Saturation field of competing exchange on the stacked J₁–J₂ honeycomb lattice, J = (0.8, 0.8, −1)

Spins 1/2 sit on the infinite stacked J₁–J₂ honeycomb lattice (identical layers directly above each other). Its 3D cell has two sites (A1, A2), and A2(−1,0,0) is A2 shifted by (−1,0,0) cells. Each cell's eleven bonds form three symmetry classes:
class 1, J₁ = 0.8: A1–A2, A1–A2(−1,0,0), A1–A2(0,−1,0) (in a layer, making sheets)
class 2, J₂ = 0.8: A1–A1(1,0,0), A1–A1(0,1,0), A1–A1(1,−1,0), A2–A2(1,0,0), A2–A2(0,1,0), A2–A2(1,−1,0) (in a layer, making sheets)
class 3, J₃ = −1: A1–A1(0,0,1), A2–A2(0,0,1) (between layers, making chains)
H = Σ J Sᵢ·Sⱼ − h Σ Sᶻᵢ counts each bond once, with ħ = 1. Bound h*, the least h at which the fully polarized state is a ground state.

Bounds are rounded outwards (lower ones down, upper ones up), and a tiny safety margin can shift even round values. Gaps come from the printed bounds.

Let p₁, p₂, p₃ average the singlet projector Π = 1/4 − S·S by class, and n average ν = 1/2 − Sᶻ. A cell's energy exceeds the polarized state's by −2.4 p₁ − 4.8 p₂ + 2p₃ + 2hn. Since 0 ≤ Πᵢⱼ ≤ νᵢ + νⱼ, and the antiferromagnetic couplings sum to 7.2 at A1, h* ≤ 7.2.

Give a magnon, or one flipped spin, the amplitudes u = 1, −1 on A1, A2, changing sign with each step along the second axis. A bond's Π is then (Δu)²/2, and by class Σ(Δu)² is 2 × 2² = 8, 4 × 2² = 16 and 0. So h* ≥ (0.8 × 8 + 0.8 × 16)/(2 × 2) = 24/5 = 4.8.

This optimized state lies below the polarized one for h under its entry, by interval arithmetic.
state | h* ≥
one magnon, with Bloch phases (85°, −145°, 0°) per cell | 4.899
A search for compact bound states of two, three or four magnons found none that beats one magnon.

Spread the coefficients of −2.4 p₁ − 4.8 p₂ + 2p₃ + 2hn over a cluster to make an operator W, perhaps with added terms whose weights cancel over equivalent places. If W ≥ 0, then summing its symmetry copies shows that no state lies below the polarized one, so h* ≤ h. Here is one of 9 clusters tried with tuned weights, the best trade-off of bound and simplicity in its size range:
I, a class-3 bond with three of its 20 neighbours: A1, A1(0,0,1), A2, A2(−1,0,0), A2(0,−1,0)
The table has the best h at which a search by Newton's method certified each, to 0.001, with the number of free weights in brackets.
cluster | sites | equal weights | tuned weights | added pair terms | added three-site terms | gap relative to 4.899 | seconds
I | 5 | 7.001 | 4.901 (2) | none free | none free | 0.041% | 0.3

At h = 4.91, number the sites of I from 1 to 5 and share out these weights evenly:
Π, class 1, total −2.4: −2.4 over 1–3, 1–4, 1–5
Π, class 2, total −4.8: −4.8 over 3–4, 3–5, 4–5
Π, class 3, total 2: 2 over 1–2
ν, total 9.82: 1.4 over 1; 0 over 2; 8.42 over 3, 4, 5
With 1 to 5 flipped spins, W's lowest levels are 0.00027, 0.046, 0.94, 4.2, 9.8. Interval Cholesky factorization proves W ≥ 0.00026 outside the polarized state, where it vanishes, so h* ≤ 4.91. The table's 4.901 comes from a separate certificate at that h, with the weights tuned to seven decimals.

The best upper bound is the table's entry for I with tuned weights, whose certificate isn't printed. So 4.899 ≤ h* ≤ 4.901. The two sides are only 0.002 apart.